A renormalized lower bound for the spin-1 Ising chain with single-ion anisotropy and a field along z

Each site n ∈ ℤ has a spin Sₙ of length 1 (ħ = 1), and

H = Σₙ [−SˣₙSˣₙ₊₁ + 0.25 (Sᶻₙ)² − Sᶻₙ].

Bound the ground-state energy per site, e, by consistent marginals that a matrix-product tensor compresses.

Bounds are rounded outwards (lower ones down, upper ones up). Gaps come from the printed numbers.

Take the matrix-product state with A(+) = [[30, −5], [−5, 6]], A(0) = [[−27, −3], [−3, 2]] and A(−) = [[11, 4], [4, −1]]. On the entries 11, 12, 22 of a symmetric M, its transfer map M → ΣAMAᵀ is [[1750, −50, 50], [−25, 165, −40], [50, −80, 41]], with leading eigenvalue 1752.32. Contracting with the fixed point [[0.971, −0.016], [−0.016, 0.029]] (shown rounded) on both sides gives ⟨SˣₙSˣₙ₊₁⟩ = 0.7976, ⟨(Sᶻₙ)²⟩ = 0.5873 and ⟨Sᶻₙ⟩ = 0.4516, so e ≤ −1.1023. Bond dimension χ = 8 gives e ≤ −1.102467. The best product state found has −1.099681, which puts the correlation energy at about 0.002786. Gaps to −1.102467, in brackets below, are fractions of that.

Minimizing the energy over density matrices of a window whose left and right marginals agree gives e ≥ −1.129 on 2 sites (952%), −1.1076 on 3 (184%), −1.1038 on 4 (48%) and −1.10284 on 5 (13%), the last in 1 s.

Beyond four sites, keep only ω = (1⊗W⊗1)ρ(1⊗W⊗1)ᵀ, of side 9χ², where W sends the inner spins to the product of their matrices: ++ → [[925, −180], [−180, 61]], +0 → [[−795, −100], [117, 27]], +− → [[310, 125], [−31, −26]], 0+ → [[−795, 117], [−100, 27]], 00 → [[738, 75], [75, 13]], 0− → [[−309, −105], [−25, −14]], −+ → [[310, −31], [125, −26]], −0 → [[−309, −25], [−105, −14]], −− → [[137, 40], [40, 17]], and so on. If R and L multiply in one more spin's matrix on the right and on the left, the next length's ω′ ⪰ 0 has tr_right ω′ = (1⊗R)ω(1⊗R)ᵀ and tr_left ω′ = (L⊗1)ω(L⊗1)ᵀ. The state is also averaged over the rotation by π about z, which the four-site ρ must respect. The true state meets all these conditions whatever the tensor, so each entry below is a lower bound on e. A column ends when it stalls, closes the gap or grows costly.

sites | side of ρ | the tensor above | a χ = 3 tensor with energy −1.102467
6 | 729 | −1.10259 (4.4%), 0.2 s | −1.10259 (4.4%), 1 s
8 | 6561 | −1.102487 (0.72%), 0.2 s | −1.102480 (0.47%), 3 s
12 | 3¹² | −1.102477 (0.36%), 0.4 s | −1.102468 (0.036%), 6 s
16 | 3¹⁶ | −1.102478 (0.39%), 0.6 s | not run

Compression leaves a gap of 0.000001 at best in this table, 373 times smaller than the 0.000373 of five full sites. A random χ = 2 tensor gives −1.10260 (4.8%) on 12 sites. Altogether −1.102468 ≤ e ≤ −1.102467. The lower bound comes from the table's entry for 12 sites and χ = 3, and the upper from the state with χ = 8, by separate certificates that are not printed.

uncertified mean | optimum on 12 sites, χ = 3 | a trial state of large χ
SˣₙSˣₙ₊₁ | 0.7953 | 0.7953
(Sᶻₙ)² | 0.5859 | 0.5859
Sᶻₙ | 0.4537 | 0.4537